A sum of squares for an Anderson impurity model on a trigonal bipyramid

The operator cᵢσ removes an electron of spin σ, with nᵢσ = c†ᵢσcᵢσ and nᵢ = nᵢ↑ + nᵢ↓. Summing over both spins, over all sites and over the bonds 1–2, 1–3, 1–4, 1–5, 2–3, 2–4, 2–5, 3–4, 3–5, H = −Σ t(c†ᵢσcⱼσ + h.c.) + Σ U nᵢ↑nᵢ↓ + Σ ε nᵢ. There are N particles. Enclose the lowest eigenvalue E₀ for
  (a) t = 3; U = 4 on site 1 and 0 elsewhere; ε = −2 on site 1 and 0 elsewhere; N = 6
  (b) t = −1; U = 4 on site 1 and 0 elsewhere; ε = −2 on site 1 and 0 elsewhere; N = 6

Bounds are rounded outwards (lower ones down, upper ones up). Unless stated otherwise, percentages come from the rounded numbers as printed.

(a) The aim is to write the energy as a constant plus squares A†A, whose means cannot be negative. H is unchanged by complex conjugation, ↑ ↔ ↓ and the site permutations (2 3) and (4 5). Average the ground state over the group that these generate, and write ≃ between operators that then have equal means. Then H ≃ −4n₁↑ − 24c†₁↑c₂↑ − 24c†₁↑c₄↑ − 12c†₂↑c₃↑ − 48c†₂↑c₄↑ + 4n₁↑n₁↓. Take
  A₁ = 2c₁↑ + 2c₂↑ + 2c₃↑ − 5c₄↑ − 5c₅↑
    A₁†A₁ = 4n₁↑ + 4n₂↑ + 4n₃↑ + 25n₄↑ + 25n₅↑ + (4c†₁↑c₂↑ + 4c†₁↑c₃↑ − 10c†₁↑c₄↑ − 10c†₁↑c₅↑ + 4c†₂↑c₃↑ − 10c†₂↑c₄↑ − 10c†₂↑c₅↑ − 10c†₃↑c₄↑ − 10c†₃↑c₅↑ + 25c†₄↑c₅↑ + h.c.) ≃ 4n₁↑ + 8n₂↑ + 50n₄↑ + 16c†₁↑c₂↑ − 40c†₁↑c₄↑ + 8c†₂↑c₃↑ − 80c†₂↑c₄↑ + 50c†₄↑c₅↑
  A₂ = 4c†₁↑ + 4c†₂↑ + 4c†₃↑ + c†₄↑ + 6c†₅↑
    A₂†A₂ = 85 − 16n₁↑ − 16n₂↑ − 16n₃↑ − n₄↑ − 36n₅↑ − (16c†₁↑c₂↑ + 16c†₁↑c₃↑ + 4c†₁↑c₄↑ + 24c†₁↑c₅↑ + 16c†₂↑c₃↑ + 4c†₂↑c₄↑ + 24c†₂↑c₅↑ + 4c†₃↑c₄↑ + 24c†₃↑c₅↑ + 6c†₄↑c₅↑ + h.c.) ≃ 85 − 16n₁↑ − 32n₂↑ − 37n₄↑ − 64c†₁↑c₂↑ − 56c†₁↑c₄↑ − 32c†₂↑c₃↑ − 112c†₂↑c₄↑ − 12c†₄↑c₅↑
  A₃ = c†₁↑c†₁↓ (a Q condition, as squares of pairs c†c† are called)
    A₃†A₃ = 1 − n₁↑ − n₁↓ + n₁↑n₁↓ ≃ 1 − 2n₁↑ + n₁↑n₁↓
  (Σn − 6) ≃ −6 + 2n₁↑ + 4n₂↑ + 4n₄↑, whose mean is 0
Let W = A₁†A₁ + 7A₂†A₂ + 36A₃†A₃ + 54(Σn − 6), and compare it with the energy term by term:
operator | coefficient in W | in 18H
c†₁↑c₂↑ | 16 + 7·(−64) = −432 | −432
c†₁↑c₄↑ | −40 + 7·(−56) = −432 | −432
c†₂↑c₃↑ | 8 + 7·(−32) = −216 | −216
c†₂↑c₄↑ | −80 + 7·(−112) = −864 | −864
n₁↑n₁↓ | 36 | 72
n₁↑ | 4 + 7·(−16) + 36·(−2) + 54·2 = −72 | −72
n₂↑ | 8 + 7·(−32) + 54·4 = 0 | 0
n₄↑ | 50 + 7·(−37) + 54·4 = 7 | 0
c†₄↑c₅↑ | 50 + 7·(−12) = −34 | 0
1 | 7·85 + 36 + 54·(−6) = 307 | 0
So 18H ≃ W − 307 − 7n₄↑ + 34c†₄↑c₅↑ + 36n₁↑n₁↓. As ⟨W⟩ ≥ 0 and products of n's have means in [0, 1] and the other terms in [−½, ½], E₀ ≥ (−307 − 7 − 17)/18 = −331/18 ≥ −18.3889.

For an upper bound, fill the orthogonal orbitals (1, 1, 2, 1, 1), (0, 0, 0, 1, −1) and (1, 1, −1, 0, 0) with both spins. Then γᵢⱼ = ⟨c†ᵢcⱼ⟩ for one spin is the sum of vᵢvⱼ/|v|² over the orbitals v, so γ₁₁ = γ₂₂ = γ₁₂ = 11/24, γ₃₃ = 5/6, γ₄₄ = γ₅₅ = 5/8, γ₁₃ = γ₂₃ = −1/12, γ₁₄ = γ₁₅ = γ₂₄ = γ₂₅ = 1/8, γ₃₄ = γ₃₅ = 1/4. By Wick's theorem, ⟨nᵢnⱼ⟩ = γᵢᵢγⱼⱼ − γᵢⱼ², without the last term for opposite spins, so ⟨n₁↑n₁↓⟩ = 121/576. This gives −12·(11/24) − 24·(−1/12) − 48·(1/8) − 24·(1/4) = −31/2 from the hopping, 4·(121/576) = 121/144 from the interaction and −4·(11/24) = −11/6 from the site terms. So ⟨H⟩ = −2375/144 ≤ −16.4930.

Hence −18.3889 ≤ E₀ ≤ −16.4930, a gap of 12% of the energy that the trial state gains by hopping (15.5). Numerically (uncertified) E₀ ≈ −17.3795, so the lower bound has 53% of the slack. Of the unrounded lower bound's slack in the ground state, in shares rounded to add up, the squares in turn hold 9%, 6%, 7%, and the leftover terms 78%.

(b) Average as before. Then H ≃ −4n₁↑ + 8c†₁↑c₂↑ + 8c†₁↑c₄↑ + 4c†₂↑c₃↑ + 16c†₂↑c₄↑ + 4n₁↑n₁↓. Take
  A₁ = 5c₁↑ + 5c₂↑ + 5c₃↑ + 4c₄↑ + 4c₅↑ + 2n₁↓c₁↑
    A₁†A₁ = 25n₁↑ + 25n₂↑ + 25n₃↑ + 16n₄↑ + 16n₅↑ + 24n₁↑n₁↓ + (25c†₁↑c₂↑ + 25c†₁↑c₃↑ + 20c†₁↑c₄↑ + 20c†₁↑c₅↑ + 25c†₂↑c₃↑ + 20c†₂↑c₄↑ + 20c†₂↑c₅↑ + 20c†₃↑c₄↑ + 20c†₃↑c₅↑ + 16c†₄↑c₅↑ + 10n₁↓c†₁↑c₂↑ + 10n₁↓c†₁↑c₃↑ + 8n₁↓c†₁↑c₄↑ + 8n₁↓c†₁↑c₅↑ + h.c.) ≃ 25n₁↑ + 50n₂↑ + 32n₄↑ + 100c†₁↑c₂↑ + 80c†₁↑c₄↑ + 50c†₂↑c₃↑ + 160c†₂↑c₄↑ + 32c†₄↑c₅↑ + 24n₁↑n₁↓ + 40n₁↑c†₁↓c₂↓ + 32n₁↑c†₁↓c₄↓
  A₂ = c†₁↑ − c†₂↑ + 7c†₃↑ − 4c†₄↑ − 4c†₅↑
    A₂†A₂ = 83 − n₁↑ − n₂↑ − 49n₃↑ − 16n₄↑ − 16n₅↑ + (c†₁↑c₂↑ − 7c†₁↑c₃↑ + 4c†₁↑c₄↑ + 4c†₁↑c₅↑ + 7c†₂↑c₃↑ − 4c†₂↑c₄↑ − 4c†₂↑c₅↑ + 28c†₃↑c₄↑ + 28c†₃↑c₅↑ − 16c†₄↑c₅↑ + h.c.) ≃ 83 − n₁↑ − 50n₂↑ − 32n₄↑ − 12c†₁↑c₂↑ + 16c†₁↑c₄↑ + 14c†₂↑c₃↑ + 96c†₂↑c₄↑ − 32c†₄↑c₅↑
  A₃ = 11c†₁↑c†₁↓ + 2c†₁↓c†₂↑ + 3c†₁↓c†₃↑ + 2c†₁↓c†₄↑ + 2c†₁↓c†₅↑ (a Q condition)
    A₃†A₃ = 142 − 121n₁↑ − 142n₁↓ − 4n₂↑ − 9n₃↑ − 4n₄↑ − 4n₅↑ + 121n₁↑n₁↓ + 4n₁↓n₂↑ + 9n₁↓n₃↑ + 4n₁↓n₄↑ + 4n₁↓n₅↑ + (22c†₁↑c₂↑ + 33c†₁↑c₃↑ + 22c†₁↑c₄↑ + 22c†₁↑c₅↑ − 6c†₂↑c₃↑ − 4c†₂↑c₄↑ − 4c†₂↑c₅↑ − 6c†₃↑c₄↑ − 6c†₃↑c₅↑ − 4c†₄↑c₅↑ − 22n₁↓c†₁↑c₂↑ − 33n₁↓c†₁↑c₃↑ − 22n₁↓c†₁↑c₄↑ − 22n₁↓c†₁↑c₅↑ + 6n₁↓c†₂↑c₃↑ + 4n₁↓c†₂↑c₄↑ + 4n₁↓c†₂↑c₅↑ + 6n₁↓c†₃↑c₄↑ + 6n₁↓c†₃↑c₅↑ + 4n₁↓c†₄↑c₅↑ + h.c.) ≃ 142 − 263n₁↑ − 13n₂↑ − 8n₄↑ + 110c†₁↑c₂↑ + 88c†₁↑c₄↑ − 12c†₂↑c₃↑ − 40c†₂↑c₄↑ − 8c†₄↑c₅↑ + 121n₁↑n₁↓ + 13n₁↑n₂↓ + 8n₁↑n₄↓ − 110n₁↑c†₁↓c₂↓ − 88n₁↑c†₁↓c₄↓ + 12n₁↑c†₂↓c₃↓ + 40n₁↑c†₂↓c₄↓ + 8n₁↑c†₄↓c₅↓
  A₄ = 2c†₁↑c₂↓ + 3c†₁↑c₃↓ + 2c†₁↑c₄↓ + 2c†₁↑c₅↓ (a G condition, as squares of one-body operators are called)
    A₄†A₄ = 4n₂↓ + 9n₃↓ + 4n₄↓ + 4n₅↓ − 4n₁↑n₂↓ − 9n₁↑n₃↓ − 4n₁↑n₄↓ − 4n₁↑n₅↓ + (6c†₂↓c₃↓ + 4c†₂↓c₄↓ + 4c†₂↓c₅↓ + 6c†₃↓c₄↓ + 6c†₃↓c₅↓ + 4c†₄↓c₅↓ − 6n₁↑c†₂↓c₃↓ − 4n₁↑c†₂↓c₄↓ − 4n₁↑c†₂↓c₅↓ − 6n₁↑c†₃↓c₄↓ − 6n₁↑c†₃↓c₅↓ − 4n₁↑c†₄↓c₅↓ + h.c.) ≃ 13n₂↑ + 8n₄↑ + 12c†₂↑c₃↑ + 40c†₂↑c₄↑ + 8c†₄↑c₅↑ − 13n₁↑n₂↓ − 8n₁↑n₄↓ − 12n₁↑c†₂↓c₃↓ − 40n₁↑c†₂↓c₄↓ − 8n₁↑c†₄↓c₅↓
Let W = 3A₁†A₁ + 3A₂†A₂ + A₃†A₃ + A₄†A₄:
operator | in W | in 48H
c†₁↑c₂↑ | 3·100 + 3·(−12) + 110 = 374 | 384
c†₁↑c₄↑ | 3·80 + 3·16 + 88 = 376 | 384
c†₂↑c₃↑ | 3·50 + 3·14 − 12 + 12 = 192 | 192
c†₂↑c₄↑ | 3·160 + 3·96 − 40 + 40 = 768 | 768
n₁↑n₁↓ | 3·24 + 121 = 193 | 192
n₁↑ | 3·25 + 3·(−1) − 263 = −191 | −192
n₂↑ | 3·50 + 3·(−50) − 13 + 13 = 0 | 0
n₁↑c†₁↓c₂↓ | 3·40 − 110 = 10 | 0
n₄↑ | 3·32 + 3·(−32) − 8 + 8 = 0 | 0
c†₄↑c₅↑ | 3·32 + 3·(−32) − 8 + 8 = 0 | 0
n₁↑c†₁↓c₄↓ | 3·32 − 88 = 8 | 0
n₁↑n₂↓ | 13 − 13 = 0 | 0
n₁↑c†₂↓c₃↓ | 12 − 12 = 0 | 0
n₁↑c†₂↓c₄↓ | 40 − 40 = 0 | 0
n₁↑n₄↓ | 8 − 8 = 0 | 0
n₁↑c†₄↓c₅↓ | 8 − 8 = 0 | 0
1 | 3·83 + 142 = 391 | 0
So 48H ≃ W − 391 − n₁↑ + 10c†₁↑c₂↑ + 8c†₁↑c₄↑ − n₁↑n₁↓ − 10n₁↑c†₁↓c₂↓ − 8n₁↑c†₁↓c₄↓. Thus E₀ ≥ (−391 − 1 − 5 − 4 − 1 − 5 − 4)/48 = −137/16 = −8.5625.

For an upper bound, fill the orthogonal orbitals (0, 1, −1, 0, 0), (3, −1, −1, −1, −1) and (0, −1, −1, 1, 1) with both spins. Then γ₁₁ = 9/13, γ₂₂ = γ₃₃ = 43/52, γ₄₄ = γ₅₅ = 17/52, γ₁₂ = γ₁₃ = γ₁₄ = γ₁₅ = −3/13, γ₂₃ = γ₂₄ = γ₂₅ = γ₃₄ = γ₃₅ = −9/52. By Wick's theorem, ⟨n₁↑n₁↓⟩ = 81/169. This gives 16·(−3/13) + 20·(−9/52) = −93/13 from the hopping, 4·(81/169) = 324/169 from the interaction and −4·(9/13) = −36/13 from the site terms. So ⟨H⟩ = −1353/169 ≤ −8.0059.

Hence −8.5625 ≤ E₀ ≤ −8.0059, a gap of 7.8% of the energy that the trial state gains by hopping (7.154). Numerically E₀ ≈ −8.1476, so the lower bound has 75% of the slack. The squares hold 2%, 1%, 1%, 7%, and the leftover terms 89%.